A waveguide of width 3 with three bulges

x | 0 | 1 | 7 | 9 | 15 | 16 | 17 | 18 | 19 | 20 | 22
ceiling | 3 | 6 | 3 | 1 | 3 | 6 | 5 | 2 | 3 | 6 | 3
floor | 0 | 0 | 0 | 0 | 0 | 0 | 0 | 0 | 0 | 0 | 0

Two hard walls run straight between these heights, and level beyond them. Bound the eigenvalues λₙ of −∇² below the continuum.

Bounds are rounded outwards (lower ones down, upper ones up), and all levels with the potential V are rounded down. Gaps and percentages come from the printed numbers, and those over 300% keep two significant digits.

The continuum's edge is π²/9 = 1.096623. A cross-section of width w costs at least V = π²/w², so the lowest level of −f″ + Vf is a lower bound. Trial states f(x) times the local transverse ground state instead see W = V + (π²(a² + ab + b²)/3 + (a − b)²/4)/w², where a and b are the floor's and ceiling's slopes. So every level of −f″ + Wf is an upper bound (Born–Huang).

x | w | a, b | Ww²
0 to 1 | 3 to 6 | 0, 3 | 4π² + 9/4 = 41.73
1 to 7 | 6 to 3 | 0, −1/2 | 13π²/12 + 1/16 = 10.75
7 to 9 | 3 to 1 | 0, −1 | 4π²/3 + 1/4 = 13.41
9 to 15 | 1 to 3 | 0, 1/3 | 28π²/27 + 1/36 = 10.26
15 to 16 | 3 to 6 | 0, 3 | 4π² + 9/4 = 41.73
16 to 17 | 6 to 5 | 0, −1 | 4π²/3 + 1/4 = 13.41
17 to 18 | 5 to 2 | 0, −3 | 4π² + 9/4 = 41.73
18 to 19 | 2 to 3 | 0, 1 | 4π²/3 + 1/4 = 13.41
19 to 20 | 3 to 6 | 0, 3 | 4π² + 9/4 = 41.73
20 to 22 | 6 to 3 | 0, −3/2 | 7π²/4 + 9/16 = 17.83

At the energy edge − κ², the solution that decays on the left starts with f′/f = κ. By Sturm, a level lies lower exactly if f has a node or ends with f′/f < −κ. In unit steps, integrate with each step's least V at κ = 0.78, and with its largest W at κ = 0.55. The integration carries unrounded values.

to x | w there | least V | f′/f | largest W | f′/f
1 | 6 | 0.274 | 0.298 | 4.636 | 1.917
2 | 11/2 | 0.274 | 0.051 | 0.356 | 0.430
3 | 5 | 0.326 | −0.114 | 0.430 | 0.010
4 | 9/2 | 0.395 | −0.239 | 0.531 | −0.276
5 | 4 | 0.487 | −0.314 | 0.672 | −0.567
6 | 7/2 | 0.617 | −0.273 | 0.878 | −1.081
7 | 3 | 0.806 | 0.019 | 1.195 | −16.7
8 | 2 | 1.097 | 0.520 | 3.352 | node
9 | 1 | 2.467 | 1.331 | 13.409 | –
10 | 4/3 | 5.552 | 2.237 | 10.263 | –
11 | 5/3 | 3.553 | 1.764 | 5.773 | –
12 | 2 | 2.467 | 1.426 | 3.695 | –
13 | 7/3 | 1.813 | 1.176 | 2.566 | –
14 | 8/3 | 1.388 | 0.979 | 1.885 | –
15 | 3 | 1.097 | 0.818 | 1.443 | –
16 | 6 | 0.274 | 0.312 | 4.636 | –
17 | 5 | 0.274 | 0.061 | 0.536 | –
18 | 2 | 0.395 | −0.034 | 10.432 | –
19 | 3 | 1.097 | 0.489 | 3.352 | –
20 | 6 | 0.274 | 0.169 | 4.636 | –
21 | 9/2 | 0.274 | −0.052 | 0.881 | –
22 | 3 | 0.487 | −0.056 | 1.982 | –

The first ends above −0.78 with no node, so no level is below 0.4882. The second has a node, so λ₁ ≤ 0.7942. These and finer steps give these levels, where with V only the first is a bound:

step | levels with V | with W
1 | 0.5010, 0.5610, 0.7677, 0.9047 | 0.7862
1/4 | 0.5415, 0.7150, 0.8634, 0.9712 | 0.7021
1/32 | 0.5565, 0.7729, 0.9050, 0.9952 | 0.6823

Cutting off a lead 1.5 widths down with a Robin wall of coefficient κ leaves a tail that costs at least its threshold minus κ². So λₙ is at least the smaller of that and the cut region's n-th level, which finite elements bound by Lehmann–Goerisch. The same functions, with tails that decay at the rate κ, give upper bounds. Binding is the edge minus the upper bound.

n | κ | lower | upper | binding/edge | gap/binding
1 | 0.6798 | 0.634255 | 0.634264 | 42.2% | 0.0019%
2 | 0.2802 | 1.01796 | 1.01807 | 7.16% | 0.14%
3 | 0.05241 | 1.09368 | 1.09387 | 0.25% | 6.9%

Neumann cuts at x = 0 and 22 leave level 4 at or above 1.194, so exactly three levels lie below the edge. Of the binding energies of the first two, in steps of 1/32, V gives 117% and 410%, and W gives 90% and nothing. The stepped V also has one spurious level.